Band bottom of a body-centred tetragonal array of antidots with space group I4/mmm

A particle in the infinite continuum has H = −∇²/(4π²) + V. The cell is spanned by perpendicular vectors of lengths 1, 1 and 0.8, with the extra translation (1/2, 1/2, 1/2). With centres in fractional coordinates, V = 0.2 in a ball of radius 0.26 centred at (0, 0, 0); and V = 0 elsewhere. Bound its least energy E₀.

Bounds are rounded outwards (lower ones down, upper ones up), and each term in a sum's upper bound is rounded up. Percentage widths come from the printed numbers.

The balls fill f = 2×(4π/3)×0.26³/0.8 ≈ 0.184055 of the cell. So ⟨V⟩ ≈ 0.036811, its variance is σ² ≈ 0.006007, and 0 ≤ E₀ ≤ 0.03682. Wave vectors are listed in the reciprocal basis, so exp(2πi G·r) is periodic for integers G = (h, j, l) with h + j + l even, and |G|² = h² + j² + 1.5625l². The ground state is periodic, and every wave but the constant has kinetic energy t = |G|² ≥ 2. Temple's bound is ⟨V⟩ − σ²/(2 − ⟨V⟩) ≥ 0.03375. Capping all those t at 2 lowers H to 2 + V minus 2 times the projector on the constant. So E is a lower bound if 2 + V − E is positive, with harmonic mean at least 2. At E = 0.03398 that mean is 1/(0.184055/2.16602 + 0.815945/1.96602) ≈ 2.000010.

The Fourier coefficients are V(G) = V f F S, where F = 3(sin x − x cos x)/x³ at x = 2π|G| × radius, and S is the mean of exp(−2πi G·r) over the centres. Let w sum |V(G)|² over a set of equivalent G, so that by Parseval the w total σ². Off the constant, H ≥ t, so by the Schur complement any E below 2 with Σ w/(t − E) ≤ ⟨V⟩ − E is a lower bound. Try E = 0.03476, with F and w calculated from unrounded values:

G | count | t | x | F | S | w | w/(t − 0.03476) ≤
(1, 1, 0) | 4 | 2 | 2.31 | 0.559 | 1 | 0.001691 | 0.000861
(1, 0, 1) | 8 | 2.5625 | 2.62 | 0.464 | 1 | 0.002330 | 0.000922
(2, 0, 0) | 4 | 4 | 3.27 | 0.268 | 1 | 0.0003894 | 0.000099
(0, 0, 2) | 2 | 6.25 | 4.08 | 0.070 | 1 | 1.33×10⁻⁵ | 0.000003
(2, 1, 1) | 16 | 6.5625 | 4.18 | 0.051 | 1 | 5.61×10⁻⁵ | 0.000009
(2, 2, 0) | 4 | 8 | 4.62 | −0.017 | 1 | 1.64×10⁻⁶ | 0.000001
(1, 1, 2) | 8 | 8.25 | 4.69 | −0.026 | 1 | 7.49×10⁻⁶ | 0.000001
(3, 1, 0) | 8 | 10 | 5.17 | −0.069 | 1 | 5.13×10⁻⁵ | 0.000006

The remaining 0.00147, or 24% of σ², has t ≥ 10.25 and adds at most 0.000144. The total, 0.002046, is under ⟨V⟩ − E ≥ 0.002051, so E₀ ≥ 0.03476, which beats 0.03398.

Now keep all waves below t = Λ, and write [g] for a function's matrix in them. Schur's bound subtracts ([V²] − [V]²)/(Λ − E) from [V]. Capping the kinetic energy at Λ replaces [V] by [1/(Λ + V − E)]⁻¹ − Λ + E, since a positive g is at least [1/g]⁻¹. Either way, E is a lower bound if t plus that matrix has no eigenvalue below E.

waves | Λ | Ritz (upper) | Schur | capped | width/(⟨V⟩ − E₀) | time
1 | 2 | 0.0369 | 0.0337 | 0.0339 | 163% | 4 ms
17 | 6.25 | 0.03504 | 0.03479 | 0.03479 | 14% | 5 ms
47 | 10 | 0.03503 | 0.03488 | 0.03488 | 8.2% | 8 ms
167 | 22.25 | 0.034984 | 0.034944 | 0.034944 | 2.2% | 47 ms
369 | 38.6 | 0.034977 | 0.034959 | 0.034959 | 0.98% | 0.2 s
995 | 72 | 0.0349730 | 0.0349663 | 0.0349663 | 0.36% | 2.5 s

So 0.0349663 ≤ E₀ ≤ 0.0349730. The table's percentages take ⟨V⟩ − E₀ as 0.001838. From 167 waves on, the width falls about as Λ^−1.5. The Ritz state has kinetic energy 0.0018, and 17% of its weight in the balls, which fill 18%.

Second-order perturbation theory has Σw/t ≈ 0.000846 + 0.000909 + 0.000097 + 0.000002 + 0.000009 + 2×10⁻⁷ + 0.000001 + 0.000005, plus at most 0.000144. Its energy, in [0.03479, 0.03495], is provably too low.

At other strengths:

V scaled by | ⟨V⟩ | capped, one wave | E₀ from 369 waves
−1 | −0.03681 | −0.04002 | [−0.038832, −0.038813]
0.25 | 0.00920 | 0.00901 | [0.009083, 0.009085]
1 | 0.03681 | 0.03398 | [0.034959, 0.034977]
4 | 0.14724 | 0.10945 | [0.12111, 0.12135]